H at 4 bohr from a hard wall, m = 1: a two-sided bound from Temple's inequality, and the terms that raise the lower bound

An electron moves at distance r from a nucleus of charge 1 fixed at the origin. A hard wall confines it to z ≥ −4. E is the lowest level with angular momentum 1 about the z axis. In atomic units
  H = −∇²/2 + V, with V = −1/r.
The task is to bound E from both sides, without a basis set. Proved bounds are rounded outwards at each step, starting from unrounded values. The window and the final percentages come from the printed energies, and a number after “at most” is rounded up.

The configurations are |z| ≤ r with z ≥ −4. The lowest state is unique and has no nodes beyond those that its symmetry forces, so it is χ times a function of r and z, where χ = x + iy. As ∇²χ = 0, ∇²(χf) = χΔf, where Δf = ∇²f + 2∇χ·∇f/χ. Then
  |∇r|² = 1, |∇z|² = 1, ∇r·∇z = z/r, Δr = 4/r, Δz = 0.

Let E₁ be the next level among states of this form, or the start of their continuum if there is none. On these states (H − E)(H − E₁) ≥ 0, as no level lies between. For a trial state with mean ⟨H⟩ < E₁ and variance σ² = ⟨H²⟩ − ⟨H⟩², that gives
  ⟨H⟩ − σ²/(E₁ − ⟨H⟩) ≤ E ≤ ⟨H⟩ (Temple's inequality).
E₁ may be replaced by a proved lower bound that is still above ⟨H⟩, but not by a variational estimate, which is too high. So first bound E₁ from below.

Leaving out the wall can only lower each level. What is left is K = −∇²/2 − 1/r. This is hydrogen-like, with levels −1/(2n²), and among all states with this angular momentum about the axis there is one with n = 2 below those with n = 3. This proves E₁ ≥ −1/18 ≥ −0.0556.

So use E₁ ≥ −0.0556. Now take ψ = χwP exp(−S), where w = 4 + z vanishes on the wall. For any function g,
  H(χg exp(−S)) = χ(Wg + ∇S·∇g − Δg/2) exp(−S), with W = V + ΔS/2 − |∇S|²/2.
The variance is the mean square of Hψ/ψ − ⟨H⟩, the deviation of the local energy. Each round shows how much of it lies in a few regions, but chooses its term by scanning a fixed list of 16 terms for P and 1 for S. A constant in a denominator is tried at two values, and the better is used. Terms are ranked by the lower bound that they give. The best term, one of the next four, the one with the lowest ⟨H⟩ and a few drawn at random are shortlisted and optimized more thoroughly, and the best of them is kept. A large variational calculation, which is no part of the proof, is done first to set the regions and the constants, to measure gains and to judge when to stop.
The tables below are only computed. Those of the shortlists use unrounded values, and leave out near-ties with the best. For each state that is kept, P is optimized again after S is rounded, and ⟨H⟩ and σ² are enclosed by quadrature with rigorous error bounds.

Start with S = 0.3r and P = 1.
Then ⟨H⟩ ≈ −0.08208 and σ² ≤ 0.00111. Temple's correction is at most 0.00111/0.0264 ≤ 0.0421, which proves −0.1242 ≤ E ≤ −0.0820.

Round 1. Of four regions, which may overlap, those with the most variance are:
  region | probability | share of σ² | mean deviation there
  r < 2.2 | 1% | 24% | −0.19
  r > 8.3 | 59% | 20% | 0.016
  z > 4.1 | 52% | 17% | 0.017
With all the parameters optimized again for each shortlisted term:
  term | its coefficient | ⟨H⟩ | σ² | lower bound
  z in S | 0.18 | −0.11064 | 5.10×10⁻⁴ | −0.1199
  1/(3 + r + z) in P | 57 | −0.09834 | 8.14×10⁻⁴ | −0.1174
  z⁴ in P | no gain (meaning under about 1% of what is left to gain)
  r³ in P | 0.0014 | −0.08591 | 0.00110 | −0.1220
Keep 1/(3 + r + z) in P, although z in S gives a lower ⟨H⟩. Rounded, S = 0.28r and P = 1 + 50/(3 + r + z).
Then ⟨H⟩ ≈ −0.09851 and σ² ≤ 8.10×10⁻⁴. Temple's correction is at most 8.10×10⁻⁴/0.0429 ≤ 0.0189, which proves −0.1175 ≤ E ≤ −0.0985.

Round 2. Of four regions, which may overlap, those with the most variance are:
  region | probability | share of σ² | mean deviation there
  r > 8.3 | 39% | 34% | 0.025
  z < −1.6 | 4% | 17% | −0.039
  z > 4.1 | 32% | 26% | 0.023
With all the parameters optimized again for each shortlisted term:
  term | its coefficient | ⟨H⟩ | σ² | lower bound
  r in P | −0.040 | −0.09966 | 7.76×10⁻⁴ | −0.1173
  1/(20 + r²) in P | −91 | −0.10469 | 5.69×10⁻⁴ | −0.1163
  r²z² in P | no gain
  z²/r in P | no gain
  z⁴ in P | no gain
Keep 1/(20 + r²) in P. Rounded, S = 0.26r and P = 1 − 70/(3 + r + z) − 100/(20 + r²).
Then ⟨H⟩ ≈ −0.10491 and σ² ≤ 5.62×10⁻⁴. Temple's correction is at most 5.62×10⁻⁴/0.0493 ≤ 0.0114, which proves −0.1164 ≤ E ≤ −0.1049.
In one more round, the best term closes less than a fifth of the gap from the last table's best bound to the large calculation's E, so stop here.

The window is 0.012 wide, at most 11% of the binding energy below the continuum for this symmetry at 0. The large variational calculation gives E ≈ −0.1124 and E₁ ≤ −0.0498 (computed). So 35% of the window lies below E, and a better bound on E₁ could cut Temple's correction by at most 11%.